Two unequal rooms joined by two doors

The hard box 0 < x < 12, 0 < y < 8 has a thin hard wall at x = 8, open for 0 < y < 2 and 5 < y < 8. Bound the lowest levels of the continuum −∇².

Bounds, including those on the lowest level's shift, are rounded outwards (lower ones down, upper ones up). Gaps, percentages and the shift come from the printed numbers.

Without the wall, the first levels are 13π²/576 = 0.2228 and 25π²/576 = 0.4284. With the doors shut, the first is π²/32 = 0.3084251. At energy E, the mode sin qy with q = mπ/8 has κ = √(q² − E), and with unit value at the wall and zero at both ends, its slope drops there by D = κ(coth 8κ + coth 4κ).

Weinstein's method lowers the levels by relaxing ψ = 0 on the wall to the single condition ∫gψ dy = 0. Take g = 3 on (2, 2.25), 2 on (2.25, 4.75) and 6 on (4.75, 5), so that G = ∫g sin qy dy = [3 cos(2q) − cos(9q/4) + 4 cos(19q/4) − 6 cos(5q)]/q. At E = 0.3:

m | κ | D | G | G²/D ≤
1 | 0.381821i | −4.360 | 6.677 | −10.22
2 | 0.5629 | 1.139 | 1.416 | 1.77
3 | 1.04303 | 2.087 | −3.133 | 4.71
4 | 1.472 | 2.944 | −0.347 | 0.05
5 | 1.8856 | 3.771 | −0.137 | 0.01
6 | 2.2916 | 4.583 | −1.705 | 0.64
7 | 2.694 | 5.388 | 0.858 | 0.14
8 | 3.0935 | 6.187 | 1.739 | 0.49
9 | 3.4916 | 6.983 | −0.555 | 0.05
10 | 3.8886 | 7.777 | 0.130 | 0.01

The later terms add at most 1.23, for a total of at most −1.12. A negative total means that the constraint removes the one level below E, so λ₁ ≥ 0.3. From above, let ψ solve −∇²ψ = Eψ in each room. Across the doors it is piecewise linear, with 0 at the ends and 2 at 1, 3 at 1.5, 6 at 5.5 and 6 at 6.5. Its transform is F = [8 sin(3q/2) − 6 sin(2q) − 12 sin(5q) + 12 sin(11q/2) + 4 sin(13q/2)]/q². At E = 0.303:

m | κ | D | F | F²D ≤
1 | 0.3857297i | −6.900 | 8.529 | −501.9
2 | 0.5602 | 1.133 | −7.953 | 71.7
3 | 1.0416 | 2.0837 | 10.4186 | 226.2
4 | 1.471 | 2.942 | −0.278 | 0.3
5 | 1.885 | 3.770 | −0.154 | 0.1
6 | 2.291 | 4.582 | 3.161 | 45.8
7 | 2.693 | 5.386 | −1.344 | 9.8
8 | 3.093 | 6.186 | −1.621 | 16.3
9 | 3.491 | 6.982 | 0.283 | 0.6
10 | 3.888 | 7.776 | −0.741 | 4.3

The later terms add at most 49.4, for a total of at most −77.4. This has the sign of ∫|∇ψ|² − Eψ², so λ₁ ≤ 0.303. With several functions of each kind the sums become matrices, whose negative eigenvalues count the levels. The first row below starts afresh, with a constant g on each piece of wall and a single hat function in each door, and later rows subdivide these, most finely near the wall's tips. Levels that the first row already fixes to within 0.05% are left out.

functions g, ψ | λ₁ | λ₂ | λ₃ | λ₅ | λ₁'s gap/shift | time
1, 2 | 0.2994 to 0.3038 | 0.618 to 0.698 | 0.738 to 0.764 | 0.91 to 1.08 | 62% | 60 ms
6, 6 | 0.30100 to 0.30168 | 0.6629 to 0.6715 | 0.7582 to 0.7600 | 1.032 to 1.045 | 9.5% | 0.1 s
12, 13 | 0.30121 to 0.30138 | 0.6655 to 0.6676 | 0.7588 to 0.7593 | 1.036 to 1.040 | 2.4% | 0.2 s
24, 28 | 0.301279 to 0.301294 | 0.6663 to 0.6665 | 0.7589 to 0.7591 | 1.037 to 1.038 | 0.21% | 0.2 s

The shift of λ₁ from the shut room is 0.007131 to 0.007147, and the table divides by the first. That is 8.3% of what removing the wall would give, with 63% of it open.